Three proposed lower bounds for masses 3/2, 1 and ∞ and charges −1, −1 and 12

In the 3D continuum (ħ = 1), three particles with masses 3/2, 1 and ∞ and charges −1, −1 and 12 have
H = p₁²/3 + p₂²/2 + 1/r₁₂ − 12/r₁₃ − 12/r₂₃.
E is the bottom of the spectrum, with particle 3 fixed.
Test these claims.
(a) The exact ground state has ⟨1/r₁₂⟩ ≥ 1/(⟨r₁₃⟩ + ⟨r₂₃⟩), and 1s orbitals have ⟨r⟩ = 1/12 and 1/8, so E ≥ −180 + 1/(1/12 + 1/8).
(b) Particle 1 has at least −108, and screens particle 2's attraction from 12 to 11, so E ≥ −108 − 1·11²/2.
(c) In exp(−18r₁₃ − 12r₂₃), H has a mean of −171.072 and a variance of 57.42. Free particles have energy 0, so by Temple's inequality E ≥ −171.072 − 57.42/171.072.

Final and intermediate bounds are rounded outwards (lower ones down, upper ones up) unless marked otherwise, with their coefficients rounded in the safe direction and a claim's variance up. The gap comes from the printed bounds.

1. A trial state. Any state's mean energy bounds E from above. Put r₁₂ = x + y, r₁₃ = x + z, r₂₃ = y + z, with volume r₁₂r₁₃r₂₃ dx dy dz. For the weight exp(−αx − βy − γz), let Π = αβγ. In units of 1/Π³, the overlap (the integral of 1) is 2(α + β + γ)(αβ + αγ + βγ) − 4Π, and the integral of 1/r₁₂ is 2α²β² + (α + β + γ)Π. By parts, ψ = e^(−F) has ⟨p²⟩ = ⟨∇²F⟩/2. Take ψ = exp(−7r₁₃ − 9r₂₃/2).
ψ² has (α, β, γ) = (14, 9, 23), Π = 2898 and overlap 2·46·655 − 4·2898 = 48668. 1/r₁₂ gives 2·126² + 133308 = 165060, 1/r₁₃ gives 2·322² + 133308 = 340676 and 1/r₂₃ gives 2·207² + 133308 = 219006.
Then p₁² gives 7·340676 = 2384732 and p₂² gives (9/2)·219006 = 985527. The kinetic energy is (1/3)·2384732 + (1/2)·985527 = 7726045/6 and the net attraction is −165060 + 12·340676 + 12·219006 = 6551124.
Multiplying the exponents by λ gives ⟨H⟩ ≤ 26.4584λ² − 134.608λ. At λ ≈ 2.544, E ≤ −134.608²/(4·26.4584) ≤ −171.20.

2. A bound that holds. Without 1/r₁₂ the ground state is exp(−18r₁₃ − 12r₂₃), at −108 − 72 = −180, and the next level is 54 higher. The bare ground state has ⟨r₁₂⟩ = 3/36 + 3/24 − (3·18² + 7·18·12 + 3·12²)/(2·30³) ≤ 0.1544, so by Cauchy–Schwarz 1/r₁₂ is at least 1/0.1544 times its projector. That lifts this one state and leaves the next level where it is.
E ≥ −180 + min(1/0.1544, 54) = −33490/193 ≥ −173.53.

3. The claims.
(a) comes to −175.2. That's true, as E ≥ −173.53, but the argument fails. Those radii belong to the bare orbitals, and nothing here bounds the exact state's.
(b) comes to −168.5, and is false: the trial state lies at least 2.7 below it. By Newton's theorem 1/r₂₃ is the most that a spherical cloud can repel, so this is an upper bound.
(c) comes to about −171.41, which the bounds here don't decide. The argument fails. Temple needs the rest of the spectrum to lie above 0, but a continuum already starts at −108.

Result: −173.53 ≤ E ≤ −171.20. The gap is 1.4% of the trial state's total binding, 171.20.